Replacing the long-range repulsion in a C₁₂H₁₂ non-Kekulé diradical with one hexagon by a short-range lower bound

The molecule is C₁₂H₁₂, with the SMILES [CH2]C(=C)C=C1C=CC([CH2])=CC1=C. Its 12 carbons, numbered in that order, have one π orbital each, and the 12 bonds are 1–2–3, 4–5–6–7–8–9, 10–11–12, 2–4, 5–11 and 8–10. The Hamiltonian is H = −t Σ hᵢⱼ + U Σ nᵢ↑nᵢ↓ + Σ Vᵢⱼ(nᵢ − 1)(nⱼ − 1), where hᵢⱼ = Σσ (c†ᵢσ cⱼσ + h.c.) hops along a bond. Here t = 2.4 eV and U = 11.26 eV. The geometry is idealized as flat, with bonds of 1.4 Å, regular rings, radial bonds from the rings and 120° angles in the chains; 1–2–4–5 and 2–4–5–11 are trans. The last sum has each pair of atoms once. At r Å apart, Vᵢⱼ is Ohno's form U/√(1 + (Ur/14.4)²) rounded to 0.01 eV, which at the shortest distances gives 7.59 eV at 1.40 Å, 5.25 eV at 2.425 Å and 4.68 eV at 2.80 Å.

E₀ is the lowest energy of this finite Pariser–Parr–Pople model with 12 π electrons. How much of the repulsion can a short-range model keep, while staying below it as an operator?

Bounds are rounded outwards (lower ones down, upper ones up), and the uniform repulsion W is rounded down. Errors come from the printed numbers.

Up to one-body terms the repulsion is ½Σᵢⱼ Vᵢⱼnᵢnⱼ, with Vᵢᵢ = U. Some of its rows are:
atom 1: 11.26, 7.59, 5.25, 5.25, 3.67, 3.28, 2.51, 2.20, 1.82, 2.31, 2.87, 2.77
atom 2: 7.59, 11.26, 7.59, 7.59, 5.25, 4.68, 3.28, 2.77, 2.20, 2.87, 3.67, 3.28
atom 3: 5.25, 7.59, 11.26, 5.25, 4.68, 5.25, 3.67, 2.87, 2.31, 2.77, 3.28, 2.77
atom 4: 5.25, 7.59, 5.25, 11.26, 7.59, 5.25, 3.67, 3.28, 2.51, 3.67, 5.25, 4.68
atom 5: 3.67, 5.25, 4.68, 7.59, 11.26, 7.59, 5.25, 4.68, 3.28, 5.25, 7.59, 5.25
atom 6: 3.28, 4.68, 5.25, 5.25, 7.59, 11.26, 7.59, 5.25, 3.67, 4.68, 5.25, 3.67

Put xᵢ = nᵢ − 1, so that Σxᵢ = 0; all eigenvalues below are on such neutral vectors. If V − W is positive semidefinite on them, dropping ½x·(V − W)x can only lower the energy. This is Onsager's argument, and it leaves the repulsion W and a one-body potential. The simpler model's ground state, tried in the full H, also gives an upper bound. A uniform on-site W can be as large as V's least eigenvalue, 1.673 eV, whose charge pattern is (0.05, −0.18, 0.04, 0.28, −0.52, 0.33, −0.27, 0.33, −0.07, −0.30, 0.46, −0.14). With W = 1.67 eV, the dropped term's mean in H's numerical ground state is spread over V's eigenvectors as follows.

eigenvalue v | ⟨x²⟩ along it | ½(v − 1.67)⟨x²⟩
1.673 | 0.7202 | 0.001
2.178 | 0.5987 | 0.152
2.447 | 0.5347 | 0.208
2.784 | 0.5510 | 0.307
4.047 | 0.4365 | 0.519
5.414 | 0.2981 | 0.558
5.666 | 0.2399 | 0.479
6.188 | 0.2140 | 0.483
9.916 | 0.1418 | 0.585
12.877 | 0.1085 | 0.608
20.200 | 0.0558 | 0.517

A small semidefinite program then chooses, for each of three ranges, a W that is positive semidefinite on neutral vectors and makes that mean nearly least, and V − W ⪰ 0 is checked exactly after rounding. The longest-ranged W is not shown. The table has each entry where some W isn't 0.

atom or pair | V | W on-site | W up to one bond
1 | 11.26 | 5.50 | 5.35
2 | 11.26 | 0.20 | 5.14
3 | 11.26 | 5.13 | 4.85
4 | 11.26 | 2.83 | 3.62
5 | 11.26 | 1.08 | 3.39
6 | 11.26 | 1.78 | 3.66
7 | 11.26 | 2.73 | 4.62
8 | 11.26 | 0.48 | 4.23
9 | 11.26 | 5.78 | 4.97
10 | 11.26 | 3.58 | 3.96
11 | 11.26 | 0.11 | 3.99
12 | 11.26 | 5.14 | 6.17
1–2 | 7.59 | 0 | 2.04
2–3 | 7.59 | 0 | 1.86
2–4 | 7.59 | 0 | 1.38
4–5 | 7.59 | 0 | 0.76
5–6 | 7.59 | 0 | 0.83
5–11 | 7.59 | 0 | 1.11
6–7 | 7.59 | 0 | 1.34
7–8 | 7.59 | 0 | 1.33
8–9 | 7.59 | 0 | 1.55
8–10 | 7.59 | 0 | 1.30
10–11 | 7.59 | 0 | 1.00
11–12 | 7.59 | 0 | 1.77

Each interacting model's energy is certified by Barta's inequality in Lieb's cone of spin-reflection-positive states, in about 4.3 s. The best determinant found, which breaks spin symmetry with |n↑ − n↓| up to 0.73, gives −22.856 eV, which is 1.244 eV above the last row's upper bound. Errors are measured from that bound, as shares of this correlation energy.

W | largest eigenvalue of V − W | dropped term's mean in H's state | Σ⟨nᵢ↑nᵢ↓⟩ in the simpler model | E₀ ≥ | E₀ ≤ | lower bound's error
none (Hartree) | 20.20 | 7.673 | degenerate | −33.778 | – | 778%
uniform on-site | 18.53 | 4.417 | 2.43 | −29.419 | −22.853 | 428%
on-site | 17.48 | 3.041 | 2.17 | −27.655 | −23.429 | 286%
up to one bond | 12.87 | 1.615 | 2.11 | −25.889 | −23.880 | 144%
up to two bonds | 5.90 | 0.776 | 2.02 | −24.920 | −24.052 | 66%
all of V | 0.00 | 0.000 | 1.95 | −24.101 | −24.100 | –

Cutting V off in the fluctuations x, while keeping the one-body potential, isn't safe. Taking U alone or U and the bonds' Vᵢⱼ as W leaves least eigenvalues of −9.59 and −11.89 eV in V − W, and gives energies of about −14.048 and −32.210 eV, the first of which is above E₀.